The magnetization curve of the spin-½ Heisenberg comb with two-spin teeth

Each cell n ∈ ℤ has spins aₙ, bₙ and cₙ of length ½ (ħ = 1), and

H = H₀ − h Sᶻ_total, with H₀ = Σₙ [aₙ·aₙ₊₁ − 0.5 aₙ·bₙ + bₙ·cₙ].

Bound M, the ground state's Sᶻ per cell, for h ≥ 0.

Bounds on energies, M and h are rounded outwards (lower ones down, upper ones up). Widths come from the printed bounds.

Let e(h) be the ground-state energy per cell. At h = 1, the translates of

K = 0.5 a₁·a₂ + 0.5 a₂·a₃ − 0.1 a₁·b₁ − 0.4 a₂·b₂ + 0.1 b₁·c₁ + 0.9 b₂·c₂ − 0.2 aᶻ₁ − 0.6 aᶻ₂ − 0.2 aᶻ₃ − 0.1 bᶻ₁ − 0.9 bᶻ₂ − 0.1 cᶻ₁ − 0.9 cᶻ₂

add up to H. The lowest sectors of K begin at −1.283 for total Sᶻ = −½ (35 states), −1.386 for ½ (35), −1.4024 for 3/2 (21) and −1.399 for 5/2 (7). So e(1) ≥ −1.403.

Below, L ≤ e comes in the same way from clusters of up to ten spins, with the best added operator that cancels between translates. These are separate certificates, which are not printed, and L(1) = −1.351 improves on the bound from K. A matrix-product state with ⟨H₀⟩ ≤ ε and magnetization m (both rounded safely) gives e ≤ U = ε − hm, rounded up. Reversing all spins shows that M ≥ 0 for h > 0. A ground state at h is a trial state at h′, so (h′ − h)M ≤ U(h) − L(h′), and the best h′ on each side gives the last column. A cluster certificate proves M = 1.5 for h > 1.797.

h | ε | m | U | L | proved M
0 | −1.214 | 0 | −1.214 | −1.269 | within ±0.093
0.2 | −1.2115 | 0.0246 | −1.2164 | −1.269 | 0 to 0.12
0.4 | −1.2032 | 0.0519 | −1.2239 | −1.269 | 0 to 0.17
0.6 | −1.187 | 0.0841 | −1.2374 | −1.273 | 0 to 0.26
0.8 | −1.1448 | 0.1428 | −1.259 | −1.288 | 0 to 0.46
1 | −0.5026 | 0.8322 | −1.3348 | −1.351 | 0.23 to 1.22
1.2 | −0.1353 | 1.1799 | −1.5511 | −1.578 | 1.00 to 1.29
1.4 | −0.0516 | 1.2444 | −1.7937 | −1.826 | 1.10 to 1.33
1.6 | 0.0566 | 1.3162 | −2.0493 | −2.075 | 1.17 to 1.38
1.8 | 0.375 | 1.5 | −2.325 | −2.325 | 1.5

The trial magnetization rises at every step of this grid until it saturates.

At h = 0.8, the rows 0 and 1 give (−1.269 + 1.259)/0.8 ≤ M ≤ (−1.259 + 1.351)/0.2. That interval depends on the cluster (a run of sites in the order a₁, b₁, c₁, a₂, …) as follows. The row a₁…a₃ beats the −1.403 of K on the same cluster, because K has only simple weights and no other added operator.

best of up to three clusters of each length, by the sum of both L | L(0) | L(1) | M(0.8) | width, as a part of saturation | time
a₁…a₂ | −1.521 | −1.536 | 0 to 1.39 | 93% | 0.04 s
a₁…b₂ | −1.515 | −1.529 | 0 to 1.35 | 90% | 0.07 s
a₁…c₂ | −1.515 | −1.529 | 0 to 1.35 | 90% | 0.1 s
a₁…a₃ | −1.273 | −1.395 | 0 to 0.68 | 45% | 0.2 s
a₁…b₃ | −1.271 | −1.391 | 0 to 0.66 | 44% | 0.4 s
a₁…c₃ | −1.269 | −1.391 | 0 to 0.66 | 44% | 2 s
first table (up to 10 spins) | −1.269 | −1.351 | 0 to 0.46 | 31% | 13 s

The rounded table can't prove an exactly flat plateau, but it limits how wide one can be. A state of magnetization M has ⟨H₀⟩ ≥ L + hM for every row of the first table. To be a ground state it must lie at or below every trial energy, which is possible only between the fields listed here for chosen values of M.

M | ⟨H₀⟩ ≥ | lowest h | highest h
0 | −1.269 | 0 | (−1.1448 + 1.269)/0.1428 ≤ 0.87
1/2 | −0.851 | (−0.851 + 1.1448)/(0.5 − 0.1428) ≥ 0.82 | (−0.5026 + 0.851)/(0.8322 − 0.5) ≤ 1.05
1 | −0.351 | (−0.351 + 1.1448)/(1 − 0.1428) ≥ 0.92 | (−0.1353 + 0.351)/(1.1799 − 1) ≤ 1.20